Exactly solvable pieces for the spin-3/2 Heisenberg model on the bilayer honeycomb lattice, J = (1, 1)

Spins 3/2 sit on the infinite bilayer honeycomb lattice. Its 2D cell has four sites (A1 to A4), and A2(−1,0) is A2 shifted by (−1,0) cells. Each cell's eight bonds form two symmetry classes:
class 1, J₁ = 1: A1–A2, A1–A2(−1,0), A1–A2(0,−1), A3–A4, A3–A4(1,0), A3–A4(0,1) (in a layer, making separate nets)
class 2, J₂ = 1: A1–A4, A2–A3 (rungs, making dimers)
H = Σ J Sᵢ·Sⱼ counts each bond once, with ħ = 1. Bound the ground-state energy per site, e.

Decimal bounds are rounded outwards (lower ones down, upper ones up). Gaps and percentages come from the printed numbers.

Let cₖ be the mean of ⟨S·S⟩ over class k. The classes have 3/2 and 1/2 bonds per site, so e = (3/2)c₁ + (1/2)c₂. An operator inequality on a small piece, averaged over its symmetry copies, constrains c₁ and c₂ in any state. Minimizing e under such constraints gives a lower bound. A piece's sites are numbered as listed, and a sum of spins shares its letter with its quantum number.

Single bonds allow −15/4 ≤ c₁, c₂ ≤ 9/4, so e ≥ −15/2, with the optimum c = (−15/4, −15/4).

Stars.
(a) On the four-arm star {A1, A2, A4, A2(−1,0), A2(0,−1)}, K = S₂+S₃+S₄+S₅ and T = S₁+K give S₁·K = (1/2)T(T+1) − (1/2)K(K+1) − 15/8, with minimum −21/2 at (K, T) = (6, 9/2) (next −9 at (5, 7/2), then −15/2 at (4, 5/2)). Its bonds 1–2, 1–4, 1–5 (class 1) and 1–3 (class 2) give 3c₁ + c₂ ≥ −21/2, which the last optimum's −15 violates.
By (a), e = (1/2)(3c₁ + c₂) ≥ −21/4, now at c = (−9/4, −15/4).

Complete multipartite pieces.
(b) On the square {A1, A3, A2, A4} (opposite corners first), K = S₁+S₂, L = S₃+S₄ and T = K+L give K·L = (1/2)T(T+1) − (1/2)L(L+1) − (1/2)K(K+1), with minimum −12 at (K, L, T) = (3, 3, 0) (next −11 at (3, 3, 1)). Its bonds 1–3, 2–4 (class 1) and 1–4, 2–3 (class 2) give 2c₁ + 2c₂ ≥ −12, which the last optimum's −12 just meets.
They gain nothing, as c = (−9/4, −15/4) still satisfies the one inequality kept for these pieces.

Trial states give upper bounds.
Put A2 and A4 down and A1 and A3 up in every cell. Then 6 of 6 and 2 of 2 bonds are antiparallel, so c = (−9/4, −9/4) and e ≤ −9/2 = −4.5.
On each antiparallel bond, with i up and j down, now apply exp(−2iθ SˣᵢSʸⱼ), and write s = sin θ, u = cos θ. These gates commute, and a partner of spin S shortens a site's mean spin by u^(2S). Summing 2S over a site's partners gives m = 12. With g = uᵐ⁻¹, a gated bond's ⟨S·S⟩ is multiplied by gᵢgⱼ + s(gᵢ + gⱼ):
  c₁ = −(9/4)u²² − (9/2)su¹¹
  c₂ = −(9/4)u²² − (9/2)su¹¹
At s = 0.09, c ≈ (−2.4447, −2.4447) and e ≤ −4.8894.

Each row keeps the pieces above it, except in the last column. Gaps run from the exact fractions above to the −4.8894 of the gated state, relative to its magnitude.
pieces added | inequalities kept for these pieces (the strongest for each left side) | e ≥ | gap | e ≥ from these and single bonds
single bonds | 4 | −7.5000 | 53% | −7.5000
stars | 4 | −5.2500 | 7.4% | −5.2500
complete multipartite pieces | 1 | −5.2500 | 7.4% | −6.7500
The last column also rests on:
  for complete multipartite pieces, e = c₁ + (1/4)(2c₁ + 2c₂) ≥ −15/4 − 3 = −27/4
Of the inequalities kept in all rows together, three aren't printed above, as no bound in the table needs them.

So −5.2500 ≤ e ≤ −4.8894. With e ≤ −4.8894, the inequalities above force c₁ ≤ −2.009; c₂ ≤ 1.472.

Varying J₂ alone also uses:
  3c₁ ≥ −33/4, from equal weights on the three-arm star {A1, A2, A2(−1,0), A2(0,−1)}
The bound is then a broken line:
J₂ | optimal c | e ≥
0 to 1 | (−11/4, −9/4) | −33/8 − (9/8)J₂
1 to 2 | (−9/4, −15/4) | −27/8 − (15/8)J₂